A spin-1 Coulomb problem with Rashba coupling

In effective atomic units, H = ½p² + 0.4(S_xp_y − S_yp_x) − 1/r, with spin-1 matrices S. Enclose E, the second level with J_z = L_z + S_z = 0 and even parity in z, in the 3D continuum.

Bounds are rounded outwards (lower ones down, upper ones up). Gaps and percentages come from the printed numbers.

Without the attraction, H₀ has the lowest band ½p² − √((0.4p_y)² + (0.4p_x)²). Its minimum is at |p| = 0.4, where the energy is E₀ = −0.4²/2 = −0.08.

Giving 0.275p² to the attraction puts its second level in this sector, n = 2, at −0.125/0.55. Then the band of H₀ − 0.275p² starts at −0.4²/0.9 = −8/45. Together, E ≥ −0.4051.

To prove E ≥ ε, show that H − ε has at most one negative eigenvalue. For a share t of the kinetic energy, write H − ε = [t(p² + λ²)/2 − 1/r] + W. The bracket is diagonal in the Sturmians, which are Coulomb functions with the common exponent λ and ⟨1/r⟩ = 1. Its entries are tλn − 1, with n = radial nodes + ℓ + 1, so only the first few are negative. If W ≥ 0, then W ≥ WP(PWP)⁻¹PW for any projector P (Aronszajn), and with P on a few Sturmians that leaves a finite matrix.

Now P takes all Sturmians with n ≤ N. The upper bound is Rayleigh–Ritz's in the same shells, with its own λ, and both are checked in interval arithmetic.
N | functions | λ | t | lower | upper | gap/binding | seconds, given λ
2 | 4 | 0.8 | 0.48 | −0.317 | −0.12 | 1.2 | 0.007
3 | 8 | 0.8 | 0.4 | −0.266 | −0.217 | 0.31 | 0.008
5 | 21 | 0.8 | 0.36 | −0.2409 | −0.2382 | 0.017 | 0.009
7 | 40 | 0.6 | 0.478 | −0.239629 | −0.239542 | 5.5e-4 | 0.01
10 | 80 | 0.6 | 0.478 | −0.23959454 | −0.23959421 | 2.1e-6 | 0.02
14 | 154 | 0.6 | 0.47 | −0.23959442251 | −0.23959442236 | 9.4e-10 | 0.03
The binding energy obeys 0.15959442236 ≤ E₀ − E ≤ 0.15959442251, and relative gaps use its lower end. The earlier lower bound falls short of the best upper one by 104% (shared kinetic energy).

Keeping only the lowest angular momenta, at N = 7 and the same λ, with t searched afresh:
max ℓ | its weight in ψ at N = 14 (uncertified) | lower | upper
0 | 0.5664 | −0.66 | −0.12
1 | 0.3755 | −0.266 | −0.228
2 | 0.0465 | −0.2438 | −0.2371
3 | 0.0102 | −0.24007 | −0.23923
4 | 0.0013 | −0.239672 | −0.239502

The best Ritz function's moments (uncertified) are ⟨1/r⟩ ≈ 0.283, ⟨r⟩ ≈ 4.88 and ⟨S_xp_y − S_yp_x⟩ ≈ −0.491.

Other levels, bounded the same way:
sector | level | lower | upper | level − E ≥ | ≤
J_z = 1, even in z | 1 | −0.58512 | −0.58511 | −0.34553 | −0.34551
J_z = 2, even in z | 1 | −0.26235 | −0.26233 | −0.02276 | −0.02273
J_z = 0, odd in z | 1 | −0.23960 | −0.23958 | −0.00001 | 0.00002
J_z = 0, even in z | 1 | −0.64281 | −0.64280 | −0.40322 | −0.40320

Varying a factor on the coupling:
factor | E₀ | binding at least | at most
0.3 | −0.0072 | 0.13120 | 0.13121
0.7 | −0.0392 | 0.14776 | 0.14778
1 | −0.08 | 0.15959 | 0.15960
1.4 | −0.1568 | 0.17255 | 0.17256